OH⁸⁺ at a bond length of 0.15: a lower bound from the local energy, built term by term

An electron moves around two fixed nuclei on the z axis: A, of charge 8, at z = −0.075, and B, of charge 1, at z = 0.075. Its distances are a from A and b from B. E is the ground-state energy. In atomic units, without the constant Coulomb energy between A and B,
  H = −∇²/2 + V, with V = −8/a − 1/b.
A large variational calculation gives E ≈ −37.4987 (computed), and the continuum starts at 0. The task is to prove a lower bound without a basis set.

The configurations are |a − b| ≤ 0.15 ≤ a + b. Let c = (a² + b² − 0.0225)/(2ab), the cosine of the angle between the directions to A and B. The lowest state is unique and has no nodes, so it is a function of a and b. With Δ = ∇²,
  |∇a|² = 1, |∇b|² = 1, ∇a·∇b = c, Δa = 2/a, Δb = 2/b.

The local energy of φ = exp(−S) is
  W = Hφ/φ = V + ΔS/2 − |∇S|²/2.
For any state ψ of this form, integration by parts gives ⟨ψ|H − W|ψ⟩ = ∫|∇ψ − ψ∇φ/φ|²/2 ≥ 0, so E ≥ inf W (Barta's inequality). Here S must be finite inside the region. It may have cusps, but no kink across a surface, which would add a delta function to W. W is concave in the coefficients of S, so optimizing them is a convex problem with one constraint for each configuration, and only a few constraints are active. Adding a multiple of f to S changes W at the rate Δf/2 − ∇S·∇f. It can raise the best bound by at most its coefficient times the sum of these rates, weighted by the active constraints' Lagrange multipliers. Limits are for ε → 0⁺. Where W diverges, the constraint is that its leading coefficient is not negative, and the rates are those of that coefficient. The rates use the printed coefficients. Multipliers and optimized values are only computed. The multipliers add up to 1, apart from those where W diverges, and negligible ones are left out. “Proved” means that W ≥ the bound, with its denominators cleared, was verified rigorously for all configurations by Bernstein subdivision. Proved bounds are rounded down, and the gaps and their percentages come from the bounds and E as printed.

Start with S = αa + βb, for which
  W = (α − 8)/a + (β − 1)/b − α²/2 − β²/2 − αβc.
With β = 1 and α = 8, E ≥ −40.5 is proved, which leaves a gap of 3.0 to the computed E.
At the optimum, the active constraints are:
  (1) a = 0.2, b = 0.35 (on the axis, on the side of A): W = −α²/2 − αβ − β²/2 + 5α + 20β/7 − 300/7, multiplier 1
  (2) a = 0.15 + ε, b = ε (at B): εW → β − 1, multiplier 6.1
  (3) a = ε, b = 0.15 + ε (at A): εW → α − 8, multiplier 4
Constraint (1) lies on a = b − 0.15, where
  W = (β − 1)/b − (α + β)²/2 + 20(α − 8)/(20b − 3).

Each new term comes from a scan of simple ones, with constants sized from the variational wave function. Every candidate in turn is added, with all the coefficients roughly optimized, and one is picked by how much of the gap it closes, with a penalty for a long Δf. The other candidates shown are sampled afterwards, favouring those that gain, but leaving out any that beat it or nearly tie. Pairs of the candidates shown are tried too, though some may be skipped. A pair is kept only if it looks clearly better than those tried that include the term picked and have no tiny coefficient. The search also tries dropping a term that it added earlier, or changing any constant in it. These tries are reported only when they are adopted.

Round 1. About 19 candidates are tried for a term γf, including these:
  f = (a − b)², Δf = 12 − 4a/b − 4b/a − 4c.
  f = b²/(0.5 + b), Δf = 6/(0.5 + b) − 6b/(0.5 + b)² + 2b²/(0.5 + b)³.
  f = b²/(0.2 + b), Δf = 6/(0.2 + b) − 6b/(0.2 + b)² + 2b²/(0.2 + b)³.
  f = ln(0.45 + a − b), Δf = 2/(a(0.45 + a − b)) − 2/(b(0.45 + a − b)) + 2(c − 1)/(0.45 + a − b)².
With all the coefficients optimized again:
  f | rates at (1), (2), (3) | weighted sum | best γ | bound
  (a − b)² | −0.64, −0.3, −0.3 | −3.7 | −1.0 | −38.1
  b²/(0.5 + b) | −3.6, 0, 0 | −3.6 | no gain (meaning under about 1% of what is left to gain)
  b²/(0.2 + b) | −5.1, 0, 0 | −5.1 | no gain
  ln(0.45 + a − b) | 7.1, −1.7, 3.3 | 9.9 | 0.38 | −38.4
Keep (a − b)², so that S = αa + βb + γ(a − b)².
With γ = −1.04, β = 0.75 and α = 7.8, E ≥ −38.07 is proved, which leaves a gap of 0.57.
At the optimum, the active constraints are:
  (1) a = 0.11, b = 0.197 (on the side of A): multiplier 0.85
  (2) a = 0.23, b = 0.08 (on the axis, on the side of B): multiplier 0.15
Constraint (2) lies on a = 0.15 + b, where
  W = (10β − 3γ − 10)/(10b) − (α + β)²/2 + 2(10α + 3γ − 80)/(3 + 20b).

Round 2. About 17 candidates are tried for a term δf, including these:
  f = b/(0.5 + a), Δf = 2/(b(0.5 + a)) − 2b/(a(0.5 + a)²) − 2c/(0.5 + a)² + 2b/(0.5 + a)³.
  f = ln(0.25 + a − b), Δf = 2/(a(0.25 + a − b)) − 2/(b(0.25 + a − b)) + 2(c − 1)/(0.25 + a − b)².
  f = ln(a + b), Δf = 2/(a(a + b)) + 2/(b(a + b)) − 2(1 + c)/(a + b)².
  f = ln(0.18 + a − b), Δf = 2/(a(0.18 + a − b)) − 2/(b(0.18 + a − b)) + 2(c − 1)/(0.18 + a − b)².
With all the coefficients optimized again:
  f | rates at (1), (2) | weighted sum | best δ | bound
  b/(0.5 + a) | −2.5, 4.4 | −1.5 | −0.13 | −37.88
  ln(0.25 + a − b) | −4.0, −20 | −6.4 | −0.022 | −37.94
  ln(a + b) | −18, −22 | −19 | −0.013 | −37.83
  ln(0.18 + a − b) | −24, −25 | −24 | −0.0031 | −37.99
Keep ln(a + b), so that S = αa + βb + γ(a − b)² + δ ln(a + b).
With δ = −0.013, γ = −1, β = 0.79 and α = 7.833, E ≥ −37.84 is proved, which leaves a gap of 0.34.
At the optimum, the active constraints are:
  (1) a = 0.139, b = 0.226 (on the side of A): multiplier 0.67
  (2) a = 0.257, b = 0.107 (on the axis, on the side of B): multiplier 0.25
  (3) a = 0.0315, b = 0.1185 (between A and B, on the side of A): multiplier 0.08
Constraint (3) lies on a = 0.075 + 0.5ℓ, b = 0.075 − 0.5ℓ for some ℓ, where
  W = 4γ + 40(3α + 20δ − 24)/(3(3 + 20ℓ)) + 80γℓ/(3 + 20ℓ) + 40(3β + 20δ − 3)/(3(3 − 20ℓ)) − 80γℓ/(3 − 20ℓ) − (α − β + 4γℓ)²/2.

Round 3. About 16 candidates are tried for a term ηf, including these:
  f = ln(0.25 + a − b).
  f = ln(0.18 + a − b).
  f = ab, Δf = 2a/b + 2b/a + 2c. It makes ε²W → −2η² at a = 1/ε + 0.15, b = 1/ε, so η = 0.
  f = ln(0.5 + a), Δf = 2/(a(0.5 + a)) − 1/(0.5 + a)².
  f = a²/(0.5 + a), Δf = 6/(0.5 + a) − 6a/(0.5 + a)² + 2a²/(0.5 + a)³.
With all the coefficients optimized again:
  f | rates at (1), (2), (3) | weighted sum | best η | bound
  ln(0.25 + a − b) | −2.7, −14, −23 | −7.1 | −0.022 | −37.70
  ln(0.18 + a − b) | −17, −17, −140 | −27 | −0.0029 | −37.76
  ln(0.5 + a) | −3.1, −7.0, 44 | −0.31 | −0.048 | −37.82
  a²/(0.5 + a) | 0.49, −2.1, 4.5 | 0.16 | 0.063 | −37.82
Keep ln(0.25 + a − b), so that S = αa + βb + γ(a − b)² + δ ln(a + b) + η ln(0.25 + a − b).
With η = −0.02, δ = −0.014, γ = −1.214, β = 0.68 and α = 7.93, E ≥ −37.71 is proved, which leaves a gap of 0.21.
At the optimum, the active constraints are:
  (1) a = 0.152, b = 0.212 (on the side of A): multiplier 0.46
  (2) a = 0.107, b = 0.257 (on the axis, on the side of A): multiplier 0.25
  (3) a = 0.257, b = 0.107 (on the axis, on the side of B): multiplier 0.19
  (4) a = 0.045, b = 0.105 (between A and B, on the side of A): multiplier 0.1

Round 4. About 15 candidates are tried for a term ζf, including these:
  f = ln(0.18 + a − b).
  f = b/(0.5 + a).
  f = ln(0.5 + a).
  f = b/(0.05 + a), Δf = 2/(b(0.05 + a)) − 2b/(a(0.05 + a)²) − 2c/(0.05 + a)² + 2b/(0.05 + a)³.
With all the coefficients optimized again:
  f | rates at (1), (2), (3), (4) | weighted sum | best ζ | bound
  ln(0.18 + a − b) | −23, 180, −17, −160 | 15 | 0.0071 | −37.650
  b/(0.5 + a) | −2.3, −9.8, 0.44, 30 | −0.42 | −0.075 | −37.683
  ln(0.5 + a) | −3.9, −0.018, −7.0, 26 | −0.53 | no gain
  b/(0.05 + a) | 10, −12, 1.0, 240 | 26 | no gain
Keep ln(0.18 + a − b), so that S = αa + βb + γ(a − b)² + δ ln(a + b) + η ln(0.25 + a − b) + ζ ln(0.18 + a − b).
With ζ = 0.007, η = −0.06, δ = −0.014, γ = −1.434, β = 0.535 and α = 8.063, E ≥ −37.654 is proved, which leaves a gap of 0.16.

So far, S = 8.063a + 0.535b − 1.434(a − b)² − 0.014 ln(a + b) − 0.06 ln(0.25 + a − b) + 0.007 ln(0.18 + a − b)
gives E ≥ −37.654. The gap is 5.2% of the first one, and 0.41% of the binding energy. Optimized, all the terms give −37.650, and leaving out one that was added earlier would give:
  without (a − b)²: −38.32
  without ln(a + b): −37.89
  without ln(0.25 + a − b): −37.76

The search went further. Those steps are left out, as each gained little or was not proved, but they did lead to a better bound. The best one proved is E ≥ −37.635, which leaves a gap of 0.14, and comes from
  S = 8.003a + 0.652b − 1.37(a − b)² − 0.0077 ln(a + b) − 0.06 ln(0.25 + a − b) + 0.007 ln(0.18 + a − b) − 0.09b/(0.5 + a).